Quantum Max Cut on a graph with 11 vertices and 20 edges, with weights

On 11 qubits, hᵢⱼ = (1 − SWAPᵢⱼ)/2 projects on a singlet. Bound the top eigenvalue λ of Σ w hᵢⱼ over the 20 edges:
w = 3 on 2–6, 4–5, 5–7, 5–11, 6–7, 6–11
w = 2 on 1–9, 3–9, 5–6, 8–9, 8–10, 9–10
w = 1 on 1–2, 1–4, 2–3, 3–4, 7–8, 7–10, 8–11, 10–11

Bounds are rounded outwards (lower ones down, upper ones up). Percentages come from the printed bounds, and the share of λ that the matching achieves is rounded down.

Any state's score bounds λ from below. A maximum cut, {1,3,5,6,8,10} | {2,4,7,9,11}, misses 5–6, 8–10, and scores 34/2 as a product state. Singlets on the matching 1–2, 3–9, 5–11, 6–7, 8–10 leave 1/4 on the other edges, and score 11 + 27/4 = 17.75.

From above, a star of d edges has Σh ≤ (d+1)/2, so the positive parts of 2⟨h⟩ − 1 form a fractional matching. Its dual, yᵢ + yⱼ ≥ w with y = 3 on {5,6} and 1 on {1,3,8,9,10} (0 elsewhere), gives λ ≤ (38 + 11)/2 = 24.5.

Squares of Hermitian operators are nonnegative, and expand by h² = h and {hᵢⱼ, hᵢₖ} = (hᵢⱼ + hᵢₖ − hⱼₖ)/2. Images are under the 16 symmetries generated by (2 4)(5 6), (1 3), (8 10) and (7 11).
  (2 − (h₁,₂ + h₁,₄ + h₁,₉))² = 4 − 2(h₁,₂ + h₁,₄ + h₁,₉) − 0.5(h₂,₄ + h₂,₉ + h₄,₉), weight 45, 2 images
  (2 − (h₁,₂ + h₂,₃ + h₂,₆))² = 4 − 2(h₁,₂ + h₂,₃ + h₂,₆) − 0.5(h₁,₃ + h₁,₆ + h₃,₆), weight 85, 2 images
  (6 − 3(h₂,₆ + h₆,₇ + h₆,₁₁) − h₅,₆)² = 36 − 16.5(h₂,₆ + h₆,₇ + h₆,₁₁) − 6.5h₅,₆ − 1.5(h₂,₅ + h₅,₇ + h₅,₁₁) − 4.5(h₂,₇ + h₂,₁₁ + h₇,₁₁), weight 37, 2 images
  (5 − 2(h₅,₇ + h₆,₇ + h₇,₈ + h₇,₁₀))² = 25 − 10(h₅,₇ + h₆,₇ + h₇,₈ + h₇,₁₀) − 2(h₅,₆ + h₅,₈ + h₅,₁₀ + h₆,₈ + h₆,₁₀ + h₈,₁₀), weight 11, 2 images
  (5 − 2(h₁,₉ + h₃,₉ + h₈,₉ + h₉,₁₀))² = 25 − 10(h₁,₉ + h₃,₉ + h₈,₉ + h₉,₁₀) − 2(h₁,₃ + h₁,₈ + h₁,₁₀ + h₃,₈ + h₃,₁₀ + h₈,₁₀), weight 43
  (3 − 2(h₇,₈ + h₇,₁₀ + h₈,₁₀))² = 9 − 6(h₇,₈ + h₇,₁₀ + h₈,₁₀), weight 25, 2 images
  (3 − 2(h₈,₉ + h₈,₁₀ + h₉,₁₀))² = 9 − 6(h₈,₉ + h₈,₁₀ + h₉,₁₀), weight 15
The weighted sum is ≥ 0, with constant 2×45×4 + 2×85×4 + 2×37×36 + 2×11×25 + 43×25 + 2×25×9 + 15×9 = 5914. Dropping non-edges, each coefficient of −h should reach 260w:
  1–2, 1–4, 2–3, 3–4: 45×2 + 85×2 = 260
  1–9, 3–9: 45×2 + 43×10 = 520
  2–6, 4–5: 85×2 + 37×16.5 = 780.5
  5–6: 2×37×6.5 + 2×11×2 = 525
  5–7, 5–11, 6–7, 6–11: 37×1.5 + 37×16.5 + 11×10 = 776, short by 4 each
  7–8, 7–10, 8–11, 10–11: 11×10 + 25×6 = 260
  8–9, 9–10: 43×10 + 15×6 = 520
  8–10: 2×11×2 + 43×2 + 2×25×6 + 15×6 = 520
Since h ≤ 1, λ ≤ (5914 + 16)/260 < 22.8077.

Diagonalization certifies 21.39170 ≤ λ ≤ 21.39171. Measured from the lower end, the stars are 15% off and these squares 6.6%. At level k of a hierarchy, a semidefinite program finds the best sum of squares of degree-k polynomials in Paulis or swaps:
  Pauli level 1 (21 moments): λ ≤ 32.0001, 50% off
  swap level 1 (219 moments, 0.1 s): λ ≤ 21.7818, 1.8% off
  Pauli level 2 (219 moments, 0.4 s): λ ≤ 21.5513, 0.75% off
  swap level 1 plus products of two edges (675 moments, 1 s): λ ≤ 21.39185, <0.001% off

Uncertified ⟨h⟩ at swap level 1 (in brackets, the top eigenstate), for one edge of each symmetry class: 0.62 (0.58) on 1–2, 0.65 (0.62) on 1–9, 0.69 (0.71) on 2–6, 0.08 (0.07) on 5–6, 0.64 (0.62) on 5–7, 0.51 (0.57) on 7–8, 0.52 (0.62) on 8–9, 0.33 (0.00) on 8–10. The relaxation puts 17.688 on the 55 pairs within {1…11}, where a total spin ≥ 1/2 allows (11 − 1)(11 + 3)/8 = 17.5. That constraint alone gives 21.6535, closing 33% of the gap.

Total spin 11/2 scores 0. For each lower total spin S, the top eigenvalue, and its bound from swap level 1 with ⟨hS²⟩ = S(S+1)⟨h⟩ imposed:
  S = 9/2, irrep [10,1], dimension 11 − 1 = 10: 7.610; bound 7.611
  S = 7/2, irrep [9,2], dimension 55 − 11 = 44: 13.155; bound 13.473
  S = 5/2, irrep [8,3], dimension 165 − 55 = 110: 18.035; bound 18.199
  S = 3/2, irrep [7,4], dimension 330 − 165 = 165: 20.157; bound 20.385
  S = 1/2, irrep [6,5], dimension 462 − 330 = 132: 21.392; bound 21.654
Only S = 1/2 has a bound reaching λ.

By the printed squares alone, the matching achieves 17.75/22.8077 ≥ 77.8% of λ.